A heptomino in the magnetic field B = 3

■ · · · ·
■ · · · ·
■ ■ ■ ■ ■

These unit squares have the origin at the picture's lower left corner. Bound the lowest eigenvalue λ₁ of the continuum (−i∇ − A)², with curl A = B and hard walls.

Bounds, including that on |A|, are rounded outwards (lower ones down, upper ones up). Percentages come from the printed bounds.

The flux is 3×7/2π = 3.34 quanta. Take A = B(−0.1x − 0.7y + 1, 0.3x + 0.1y − 0.6).

hull corner | A/B | squared
(0, 0) | (1, −0.6) | 1.36
(5, 0) | (0.5, 0.9) | 1.06
(5, 1) | (−0.2, 1) | 1.04
(1, 3) | (−1.2, 0) | 1.44
(0, 3) | (−1.1, −0.3) | 1.3

So |A| ≤ 1.2B, and by the triangle inequality no √λₙ moves faster than 1.2 per unit of B. If the bound so carried for level n exceeds Ritz value n − 1, Lehmann–Goerisch restores tight lower bounds below n. Each step thus spends at least one level. At B = 0, where Lehmann–Goerisch starts the chain from Liu's bound on a higher level, 9.1999 ≤ λ₁ ≤ 9.2007. Each row carries one bound to the next field, checks it against the Ritz value below it, and encloses λ₁ there.

at the old B | new B | carried bound | Ritz | λ₁
λ₃₀ ≥ 71.88 | 0.02 | (√71.88 − 0.024)² ≥ 71.47 | λ₂₉ ≤ 68.68 | 9.199 to 9.201
λ₂₉ ≥ 67.95 | 0.04 | (√67.95 − 0.024)² ≥ 67.55 | λ₂₈ ≤ 66.32 | 9.199 to 9.201
λ₂₈ ≥ 65.50 | 0.06 | (√65.50 − 0.024)² ≥ 65.11 | λ₂₇ ≤ 64.10 | 9.199 to 9.201
λ₂₆ ≥ 62.45 | 0.18 | (√62.45 − 0.144)² ≥ 60.19 | λ₂₅ ≤ 59.08 | 9.200 to 9.202
λ₂₄ ≥ 57.41 | 0.28 | (√57.41 − 0.12)² ≥ 55.60 | λ₂₃ ≤ 54.87 | 9.202 to 9.204
λ₂₃ ≥ 54.34 | 0.34 | (√54.34 − 0.072)² ≥ 53.28 | λ₂₂ ≤ 52.45 | 9.203 to 9.205
λ₂₂ ≥ 52.06 | 0.46 | (√52.06 − 0.144)² ≥ 50.00 | λ₂₁ ≤ 49.41 | 9.206 to 9.208
λ₂₀ ≥ 49.04 | 0.54 | (√49.04 − 0.096)² ≥ 47.70 | λ₁₉ ≤ 47.30 | 9.209 to 9.211
λ₁₉ ≥ 47.04 | 0.6 | (√47.04 − 0.072)² ≥ 46.05 | λ₁₈ ≤ 45.72 | 9.212 to 9.214
λ₁₈ ≥ 45.36 | 0.68 | (√45.36 − 0.096)² ≥ 44.07 | λ₁₇ ≤ 43.82 | 9.215 to 9.217
λ₁₇ ≥ 43.49 | 0.76 | (√43.49 − 0.096)² ≥ 42.23 | λ₁₆ ≤ 41.92 | 9.219 to 9.221
λ₁₅ ≥ 41.59 | 0.84 | (√41.59 − 0.096)² ≥ 40.36 | λ₁₄ ≤ 40.18 | 9.223 to 9.225
λ₁₃ ≥ 39.72 | 1.08 | (√39.72 − 0.288)² ≥ 36.17 | λ₁₂ ≤ 35.76 | 9.239 to 9.241
λ₁₂ ≥ 35.58 | 1.14 | (√35.58 − 0.072)² ≥ 34.72 | λ₁₁ ≤ 34.34 | 9.244 to 9.246
λ₁₁ ≥ 34.20 | 1.5 | (√34.20 − 0.432)² ≥ 29.33 | λ₁₀ ≤ 29.14 | 9.277 to 9.279
λ₁₀ ≥ 28.98 | 1.68 | (√28.98 − 0.216)² ≥ 26.70 | λ₉ ≤ 26.52 | 9.296 to 9.298
λ₉ ≥ 26.43 | 1.92 | (√26.43 − 0.288)² ≥ 23.55 | λ₈ ≤ 23.26 | 9.326 to 9.328
λ₈ ≥ 23.22 | 2.22 | (√23.22 − 0.36)² ≥ 19.88 | λ₇ ≤ 19.72 | 9.368 to 9.371
λ₇ ≥ 19.69 | 2.4 | (√19.69 − 0.216)² ≥ 17.81 | λ₆ ≤ 17.60 | 9.397 to 9.399
λ₆ ≥ 17.58 | 2.64 | (√17.58 − 0.288)² ≥ 15.24 | λ₅ ≤ 15.16 | 9.438 to 9.441
λ₅ ≥ 15.13 | 2.86 | (√15.13 − 0.264)² ≥ 13.14 | λ₄ ≤ 13.04 | 9.478 to 9.482
λ₄ ≥ 13.01 | 2.96 | (√13.01 − 0.12)² ≥ 12.15 | λ₃ ≤ 12.04 | 9.498 to 9.502
λ₃ ≥ 12.03 | 3 | (√12.03 − 0.048)² ≥ 11.69 | λ₂ ≤ 10.80 | 9.5055 to 9.5098

After 23 steps with 911 quintic functions (10 s), 9.5055 ≤ λ₁ ≤ 9.5098, a width of 1.4% of the magnetic shift, which is about 9.5098 − 9.1999 = 0.3099. Also 10.79 ≤ λ₂ ≤ 10.80. The Landau bound λ₁ ≥ B reaches 32% of λ₁, and the diamagnetic bound, which is the field-free 9.1999, reaches 97%. Uncertified, the field-free state has the position covariance C ≈ [0.324, −0.098; −0.098, 0.190], so its shift B² det C/tr C ≈ 0.910 in the best linear gauge is 2.94 times the true one.